Delsarte–Yudin bounds for 59 particles on the sphere S² with the Gaussian core exp(−20r²)

N = 59 classical particles lie on the unit sphere in ℝ³, and r is the chord between two. The energy E sums exp(−20r²) over all 1711 pairs, and E₀ is its minimum.

Bounds are rounded outwards (lower ones down, upper ones up). Gaps come from the printed bounds, and shares of the gap are rounded so that they add up.

With t = x·y = 1 − r²/2, a pair has f(t) = exp(40t − 40). The zonal polynomials of S² are P₁ = t, P₂ = (3t² − 1)/2, P₃ = (5t³ − 3t)/2, P₄ = (35t⁴ − 30t² + 3)/8, P₅ = (63t⁵ − 70t³ + 15t)/8, P₆ = (231t⁶ − 315t⁴ + 105t² − 5)/16, P₇ = (429t⁷ − 693t⁵ + 315t³ − 35t)/16, … By the addition theorem, each structure factor S_k = 1 + (2/59) Σ_pairs P_k(t) is a sum of squares. For h = Σ c_k P_k,
E = 1740.5 c₀ − 29.5 h(1) + Σ_pairs (f − h) + 29.5 Σ_(k≥1) c_k S_k,
so E₀ ≥ 1740.5 c₀ − 29.5 h(1) if h ≤ f and c₁, c₂, … ≥ 0.

Where should h touch f? The uniform moments are ⟨t^j⟩ = 0, 1/3, 0, 1/5, 0, 1/7, 0, 1/9, 0, … If S₁ to S_m vanished, a particle's 58 partners would have Σ t^j = 59⟨t^j⟩ − 1 = −1, 56/3, −1, 54/5, −1, 52/7, −1, 50/9, −1, … up to j = m. Rule m, the Gauss or Radau quadrature for these sums, puts w partners at each root t of a polynomial. As f's derivatives are nonnegative, its Hermite interpolant there is an h ≤ f. Each has c_k ≥ 0, and proves E₀ ≥ 29.5 Σ w f. The last column is the rule's own 1 + Σ w P_(m+1)(t), which no real configuration can make negative. The table skips some m, and its entries are calculated from the unrounded t and w.
m | polynomial | t (w) | f(t) | lower bound | S_(m+1)
1 | 58t + 1 | −0.017 (58) | 2.1×10⁻¹⁸ | 3×10⁻¹⁵ | −28
2 | (t + 1)(171t − 53) | −1 (14.49), 0.310 (43.51) | 1.8×10⁻³⁵, 1.029×10⁻¹² | 1×10⁻⁹ | −30
3 | 165t² + 6t − 53 | −0.585 (28.95), 0.549 (29.05) | 2.9×10⁻²⁸, 1.455×10⁻⁸ | 1×10⁻⁵ | −21
4 | (t + 1)(265t² − 94t − 53) | −1 (6.43), −0.304 (29.65), 0.658 (21.92) | 1.8×10⁻³⁵, 2.2×10⁻²³, 1.166×10⁻⁶ | 0.0007 | −22
7 | 1505t⁴ + 140t³ − 1230t² − 60t + 117 | −0.865 (10), −0.357 (18.76), 0.307 (18.81), 0.821 (10.43) | 4.1×10⁻³³, 2.7×10⁻²⁴, 9.193×10⁻¹³, 0.0007788 | 0.23 | −14
10 | (t + 1)(6699t⁵ − 1785t⁴ − 6090t³ + 1190t² + 1015t − 85) | −1 (1.57), −0.811 (9.04), −0.416 (13.75), 0.079 (14.82), 0.545 (12.09), 0.869 (6.74) | 1.8×10⁻³⁵, 3.5×10⁻³², 2.5×10⁻²⁵, 1.0×10⁻¹⁶, 1.263×10⁻⁸, 0.005240 | 1.041 | −9.5
12 | (t + 1)(7293t⁶ − 594t⁵ − 8415t⁴ + 540t³ + 2295t² − 90t − 85) | −1 (1.09), −0.867 (6.43), −0.578 (10.32), −0.189 (12.31), 0.231 (12.09), 0.607 (9.8), 0.878 (5.95) | 1.8×10⁻³⁵, 3.7×10⁻³³, 3.8×10⁻²⁸, 2.2×10⁻²¹, 4.353×10⁻¹⁴, 1.500×10⁻⁷, 0.007511 | 1.318 | −2.6
13 | degree 7 | −0.963 (2.81), −0.803 (6.61), −0.521 (9.85), −0.152 (11.67), 0.248 (11.59), 0.612 (9.56), 0.878 (5.9) | 7.9×10⁻³⁵, 4.8×10⁻³², 3.8×10⁻²⁷, 9.9×10⁻²¹, 8.758×10⁻¹⁴, 1.834×10⁻⁷, 0.007671 | 1.335 | 6.7
At m = 14, the rule has a root outside (−1, 1). Rule 13 has S₁₅ = 12, S₁₆ = −6.1, S₁₇ = −2.0, S₁₈ = 1.6, S₁₉ = −1.0.

For an explicit h of degree 7, round the nodes to −0.9, −0.9, −0.4, −0.4, 0.3, 0.3, 0.8, 0.8 (doubled where h is tangent). Calculated unrounded and shown to 6 decimals (or to one digit where that would give 0), f's divided differences are
order 0: 1×10⁻³³, 1×10⁻³³, 5×10⁻²⁵, 5×10⁻²⁵, 7×10⁻¹³, 7×10⁻¹³, 0.000335, 0.000335
order 1: 4×10⁻³², 1×10⁻²⁴, 2×10⁻²³, 1×10⁻¹², 3×10⁻¹¹, 0.000671, 0.013419
order 2: 2×10⁻²⁴, 4×10⁻²³, 1×10⁻¹², 4×10⁻¹¹, 0.001342, 0.025495
order 3: 7×10⁻²³, 1×10⁻¹², 5×10⁻¹¹, 0.001118, 0.048307
order 4: 1×10⁻¹², 4×10⁻¹¹, 0.000932, 0.039324
order 5: 3×10⁻¹¹, 0.000548, 0.031993
order 6: 0.000322, 0.018497
order 7: 0.010691
h = 1×10⁻³³ + (4×10⁻³²)(t + 0.9) + (2×10⁻²⁴)(t + 0.9)² + (7×10⁻²³)(t + 0.9)²(t + 0.4) + (1×10⁻¹²)(t + 0.9)²(t + 0.4)² + (3×10⁻¹¹)(t + 0.9)²(t + 0.4)²(t − 0.3) + 0.000322(t + 0.9)²(t + 0.4)²(t − 0.3)² + 0.010691(t + 0.9)²(t + 0.4)²(t − 0.3)²(t − 0.8)
= −0.000096 + 0.000071t + 0.00184t² − 0.000028t³ − 0.010687t⁴ − 0.006411t⁵ + 0.013152t⁶ + 0.010691t⁷
= 0.000259 + 0.000871 P₁ + 0.001382 P₂ + 0.001675 P₃ + 0.001656 P₄ + 0.001379 P₅ + 0.000911 P₆ + 0.000399 P₇.
Here f − h = (t + 0.9)²(t + 0.4)²(t − 0.3)²(t − 0.8)² f⁽⁸⁾(ξ)/40320 ≥ 0, h(1) = 0.00853 and E₀ ≥ 0.1.

Rule 13 violates S₁₆ ≥ 0. Linear programs go further, with h ≤ f proved in interval arithmetic.
degree | k > 13 held at S_k ≈ 0 | nearest shells t (w) with w ≥ 0.01, uncertified | lower bound | next S_k ≤ −0.002 (k ≤ 36) | seconds
16 | 16 | 0.252 (11.47), 0.613 (9.53), 0.878 (5.9) | 1.337 | S₁₇ = −8.2 | 0.08
17 | 16, 17 | 0.262 (10.93), 0.615 (9.43), 0.878 (5.88) | 1.341 | S₁₈ = −7.1 | 0.1
18 | 16, 17, 18 | 0.29 (8.96), 0.617 (9.24), 0.879 (5.87) | 1.346 | S₁₉ = −6.6 | 0.1
19 | 16, 17, 18, 19 | 0.363 (4.77), 0.622 (8.85), 0.879 (5.84) | 1.351 | S₂₀ = −5.4 | 0.2
36 | 16, 17, 18, 19, 20, 21, 22, 23, 27, 31, 32, 33, 34, 35, 36 | 0.553 (5.18), 0.653 (5.07), 0.879 (5.77) | 1.366 | – | 0.3

The best of 1000 numerical descents has, numerically, the point group Cs, 35 kinds of site and the Delaunay coordinations 5 (×12), 6 (×47), with t from −1 to 0.897. Its verified energy gives 1.366 ≤ E₀ ≤ 1.503. Relative to the upper bound, the gap is 100% at degree 1, 100% at 2, 100% at 3, 100% at 4, 85% at 7, 31% at 10, 12% at 12, 11% at 13, 11% at 16, 11% at 17, 10% at 18, 10% at 19 and 9.1% at 36.

Of the remaining gap of 0.137, Σ (f − h) supplies 47.3% (all shares are uncertified, and from unrounded values). Here the trial's pairs are assigned to the relaxed optimum's nearest shell in t, for the first 7 of 15:
r | partners, relaxed | partners, trial | share of gap
0.491 | 5.77 | 5.8 | 44.3%
0.833 | 5.07 | 5.22 | 2.6%
0.945 | 5.18 | 5.12 | 0.2%
1.148 | 0.53 | 1.9 | under 0.1%
1.225 | 8.19 | 6.37 | under 0.1%
1.332 | 3.71 | 4.1 | under 0.1%
1.480 | 2.07 | 2.92 | under 0.1%
The S_k supply 52.7%, with 19.9% from those that the next table leaves out. Forbidding P_k at degree 36 adds the last column to the relative gap. A 0 means zero within the solvers' tolerance.
k | c_k | relaxed S_k | trial S_k | share of gap | loss
1 | 0.0115 | 0 | 8.5×10⁻⁶ | under 0.1% | 91%
2 | 0.0178 | 0 | 0.00036 | 0.1% | 91%
10 | 0.00682 | 0 | 0.037 | 5.6% | 33%
11 | 0.00372 | 0 | 0.010 | 0.8% | 19%
12 | 0.00161 | 0 | 0.28 | 9.7% | 5.3%
13 | 0.000435 | 0 | 1.5 | 13.7% | 0.41%
14 | 0 | 11 | 7.7 | 0% | 0
15 | 0 | 1.3 | 1.4 | 0% | 0
16 | 0.000199 | 0 | 0.66 | 2.9% | 1.0%

No slack term can exceed the gap, so a ground state has every r ≥ 0.27 (by interval bounds on the last f − h; the trial's least is 0.454) and S₁ ≤ 0.137/(29.5c₁) ≤ 0.41, or |Σx| ≤ 5.0.